Bose–Hubbard model on the square bilayer at fixed chemical potential: moment bootstrap

Each site of the infinite square bilayer (one layer directly above the other) holds any number of bosons, n = b†b. A site has 4 in-plane bonds and 1 interlayer bond.
H = −Σ_in-plane (b_i†b_j + h.c.) − ½ Σ_interlayer (b_i†b_j + h.c.) + 15 Σ n_i(n_i − 1) − 15 Σ n_i.
Bound e, the lowest energy per site over all particle numbers.

Bounds and proved ranges are rounded outwards (lower ends down, upper ends up). Gaps come from the rounded bounds.

For a first lower bound, dropping (b_i − b_j)†(b_i − b_j) ≥ 0 from every bond leaves 15n(n − 1) − (39/2)n on each site. For n = 0, 1, 2, … this convex function starts 0, −39/2, −9, 63/2, so e ≥ −39/2.

Trial states give the upper bounds −15 from mean-field theory, which has n = 1; −15.134 from a product of clusters of 4 sites. A pair gas starts from n = 1 everywhere, with energy −15. Exciting a bond to the normalized first-order correction to its two sites costs Δ = 30, with matrix element τ = 2 and 1 on in-plane and interlayer bonds. Let ψ be the square root of a distribution that excites disjoint bonds with weight y² each, y = 0.065 and 0.032. As ψ ≥ 0 and no off-diagonal element of H is positive, other hops can be dropped, and a bond that is excited with probability w adds at most w(Δ − 2τ/y). The monomer–dimer recursion gives w ≥ 0.004096 and 0.0009897. With 2 and 1/2 bonds per site that adds at most −0.274, so e ≤ −15.274.

The bootstrap works with the moments of a large periodic lattice's ground state, which stays a ground state when averaged over the space group, complex conjugation and the global phase. Let 1 be a neighbour of site 0 across an in-plane bond and 2 be a neighbour across an interlayer bond, and average over the choices. Then
e = −15⟨n⟩ + 15⟨b†²b²⟩ − 4⟨b₀†b₁⟩ − ½⟨b₀†b₂⟩.
Minimizing this under constraints that the ground state obeys gives a lower bound. For any operators O, the matrix ⟨O†O′⟩ is positive (positivity), and ⟨[H, O]⟩ = 0 (stationarity). As no O can lower the energy, the matrix G(O, O′) = ½⟨O†[H, O′] + O′†[H, O]⟩ is positive too (stability). For example,
G(b, b) = 15⟨n⟩ − 30⟨b†²b²⟩ + 4⟨b₀†b₁⟩ + ½⟨b₀†b₂⟩
G(b†, b†) = −15 + 45⟨n⟩ + 30⟨b†²b²⟩ − 4⟨b₀†b₁⟩ − ½⟨b₀†b₂⟩
G(n, n) = 4⟨b₀†b₁⟩ + ½⟨b₀†b₂⟩
G(b², b²) = −60⟨b†³b³⟩ + 8⟨b₀†²b₀b₁⟩ + ⟨b₀†²b₀b₂⟩
G(b†b², b†b²) = −15⟨b†²b²⟩ − 75⟨b†³b³⟩ − 30⟨b†⁴b⁴⟩ + 8⟨b₀†²b₀b₁⟩ + ⟨b₀†²b₀b₂⟩ + 4⟨b₀†³b₀²b₁⟩ + ½⟨b₀†³b₀²b₂⟩
G(b†², b†²) = 360⟨n⟩ + 360⟨b†²b²⟩ + 60⟨b†³b³⟩ − 16⟨b₀†b₁⟩ − 2⟨b₀†b₂⟩ − 8⟨b₀†²b₀b₁⟩ − ⟨b₀†²b₀b₂⟩
G(b, b†b²) = −15⟨b†²b²⟩ − 30⟨b†³b³⟩ + 4⟨b₀†²b₀b₁⟩ + ½⟨b₀†²b₀b₂⟩

The first rung is positivity for the operators 1, b₀², b₀³, and b, b† and n on site 0 and its 5 neighbours. Later rungs add stationarity and stability, which grow with the moments in use, and these groups of operators with their adjoints (not counting any that the first rung has):
hops (10 operators): b_i†b_j, n_j on bonds at site 0
far (24 operators): b within two steps
cubics (52 operators): b_i, n_i b_i, n_i b_j, b_i†b_j² on the hops' bonds
pairs (21 operators): b_i², b_i b_j there
quartics (31 operators): b_i†²b_i², b_i†²b_i b_j, n_i n_j there
integers: ⟨O†(n₀ − m)(n₀ − m − 1)O′⟩ is positive, for m = 0…3 and O of degree 2 or less
Each dual certificate is checked in interval arithmetic. Its residual is controlled by a priori bounds ⟨b†ᵏbᵏ⟩ ≤ 1.7, 1.1, 0.26, 0.12, … for k = 1, 2, …, which follow from G(bᵏ, bᵏ) ≥ 0.

Each row keeps the earlier constraints. Where there was a choice, the first column shows the gap that each candidate would leave, and the best was taken. Gaps to −15.274 are relative to the size of the best trial state's retained hopping energy, which is 0.535.
gap if added | added | moments | largest matrix | e ≥ | gap | seconds (other candidates excluded)
– | first rung | 13 | 7 | −19.838 | 853% | 0.02
– | stationarity and stability | 22 | 7 | −19.838 | 853% | 0.02
hops 112%, far 853%, cubics 140%, pairs 853%, quartics 544%, integers 790% | hops | 108 | 17 | −15.871 | 112% | 0.04
far 112%, cubics 70%, pairs 107%, quartics 36%, integers 112% | quartics | 253 | 48 | −15.467 | 36% | 0.2
far 36%, cubics 33%, pairs 36%, integers 35% | cubics | 676 | 48 | −15.448 | 33% | 1
far 18%, pairs 33%, integers 32% | far | 887 | 48 | −15.368 | 18% | 2
pairs 17%, integers 16% | integers | 887 | 48 | −15.361 | 16% | 3
– | pairs | 887 | 48 | −15.358 | 16% | 3
The last rung has 86 stationarity equations. Its gap is 107% without stability, 70%* without quartics, 35% without cubics, 32% without far, 20% without hops, 17% without integers, 17% without stationarity and still 16% without pairs. An asterisk means that the solver stalled short of the optimum, and the entry is the best that was certified with those constraints or some of them.

Some optimal moments of the first and last rungs follow. They are uncertified, and quantities at an optimum use their unrounded values. Extremizing a moment on the last rung, with the energy held below the best trial state's, proves a range for it. A dash marks a first-rung moment that isn't in e.
moment | first rung | last rung | proved range
⟨n⟩ | 1.150 | 1.002 | 0.989 to 1.012
⟨b†²b²⟩ | 0.172 | 0.037 | 0.016 to 0.053
⟨b₀†b₁⟩ | 1.15 | 0.20 | 0.12 to 0.24
⟨b₀†b₂⟩ | 1.15 | 0.14 | −0.02 to 0.21
⟨n₀n₁⟩ | – | 0.998 | 0.969 to 1.017
⟨b†³b³⟩ | – | 0.0002 | −0.0001 to 0.0012
At the last optimum, G(b, b†b²)² ≤ G(b, b) G(b†b², b†b²) reads 0.0879² ≤ 14.8 × 0.384. The bounds leave open whether the density is exactly 1. In all, −15.358 ≤ e ≤ −15.274.

With stationarity, stability, hops, quartics and cubics added, at other chemical potentials:
coefficient of Σ n | e ≥ | trial state's e | ⟨n⟩
0 | −1.62 | −1.35 | 0.41 to 0.78
−15/2 | −8.05 | −7.77 | 0.88 to 1.02
−45/2 | −23.35 | −22.89 | 0.99 to 1.42
−30 | −33.96 | −33.10 | 1.32 to 1.85